Bottom of the lowest band, from local energies, in a one-dimensional lattice without a centre of inversion

A particle in the infinite continuum has H = −∇² + V, where

V = −1.5 C₁ − 0.8 C₂ + 0.8 C₃
C₁ = cos x
C₂ = cos 3x
C₃ = sin 3x

Here x is the position times the lattice's wave number b, and energies are in units of ħ²b²/2m. Bound the least energy E₀, which is measured from V's mean.

Bounds are rounded outwards (lower ones down, upper ones up). Percentages come from the printed numbers.

Term by term V ≥ −(1.5×1 + 0.8×1 + 0.8×1) = −3.1, and subdividing the cell proves V ≥ v = −2.59. To improve on E₀ ≥ −2.59, write H = (∇ + ∇S)†·(∇ + ∇S) + ε, with S real and periodic. Here ε = V + ∇²S − |∇S|² is the local energy of exp(−S). The first term is nonnegative and annihilates exp(−S), so min ε ≤ E₀ ≤ max ε (Barta).

Build S from C₁, C₂ and C₃. Each symmetrized wave C below has −∇²C = tC, so its coefficient in ∇Cᵢ·∇Cⱼ is that in CᵢCⱼ times (tᵢ + tⱼ − t)/2.

wave | t | size at most
C₁ | 1 | 1
C₂ | 9 | 1
C₃ | 9 | 1
C₄ = cos 2x | 4 | 1
C₅ = sin 2x | 4 | 1
C₆ = cos 4x | 16 | 1
C₇ = sin 4x | 16 | 1
C₈ = cos 6x | 36 | 1
C₉ = sin 6x | 36 | 1

C₁² = 1/2 + (1/2) C₄, so |∇C₁|² = 1/2 − (1/2) C₄
C₁C₂ = (1/2) C₄ + (1/2) C₆, so ∇C₁·∇C₂ = (3/2) C₄ − (3/2) C₆
C₁C₃ = (1/2) C₅ + (1/2) C₇, so ∇C₁·∇C₃ = (3/2) C₅ − (3/2) C₇
C₂² = 1/2 + (1/2) C₈, so |∇C₂|² = 9/2 − (9/2) C₈
C₂C₃ = (1/2) C₉, so ∇C₂·∇C₃ = −(9/2) C₉
C₃² = 1/2 − (1/2) C₈, so |∇C₃|² = 9/2 + (9/2) C₈

For S = s₁C₁ + s₂C₂ + s₃C₃, ε has mean −0.5 s₁² − 4.5 s₂² − 4.5 s₃², and its terms include C₁ times −1.5 − s₁, C₂ times −0.8 − 9 s₂ and C₃ times 0.8 − 9 s₃.

The coefficients −1.5, −4/45 and 4/45 would make ∇²S cancel V. Tuned for a term-by-term estimate, S = −0.089 C₂ + 0.089 C₃ gives
ε = −0.071289 − 1.5 C₁ + 0.001 C₂ − 0.001 C₃ − 0.071289 C₉.
The waves add up to at most 1.5733 in size, so E₀ ≥ −1.645.

Tuned for the true minimum, S = −0.86 C₁ − 0.049 C₂ + 0.074 C₃ gives
ε = −0.4052465 − 0.64 C₁ − 0.359 C₂ + 0.134 C₃ + 0.24338 C₄ + 0.19092 C₅ + 0.12642 C₆ − 0.19092 C₇ − 0.0138375 C₈ − 0.032634 C₉.
At x = 0, ε ≈ −1.048, and subdivision proves −1.057 ≤ ε ≤ 1.02 everywhere.

Since min ε is concave in S, it can be maximized numerically, and then proved by subdivision. The listed waves join S in order of their terms' sizes in the last ε above. The shortfall is measured from the upper end of −0.83995 ≤ E₀ ≤ −0.83994, which Ritz's method and a Schur complement give in 53 fully symmetric functions (the ground state is positive, so it has that symmetry).

waves in S | rounded coefficients of C₁, C₂, C₃ | E₀ ≥ | relative shortfall | time
C₁, C₂ and C₃ | −0.87, −0.048, 0.074 | −1.053 | 25% | 6 ms
+ C₄, C₅ | −0.90, −0.048, 0.038 | −0.939 | 12% | 15 ms
+ C₆, C₇, C₈, C₉ | −1.1, −0.09, 0.07 | −0.858 | 2.2% | 15 ms
+ 9 more from the previous row's ε | −1.1, −0.10, 0.05 | −0.8494 | 1.1% | 37 ms

Add one wave to C₁, C₂ and C₃ and optimize again. C₅ with a rounded coefficient of 0.064 gives E₀ ≥ −0.951 (removing 48% of the shortfall), C₆ with 0.0054 gives −1.044 (4.2%), C₇ with −0.019 gives −0.972 (38%), C₈ with −0.0011 gives −1.045 (3.8%) and C₉ with −0.0020 gives −1.019 (16%). C₄ removes little or nothing.

Second-order perturbation theory gives −1.5²×(1/2)/1 − 0.8²×(1/2)/9 − 0.8²×(1/2)/9 ≈ −1.196, which is provably too low, by about 42% of |E₀|.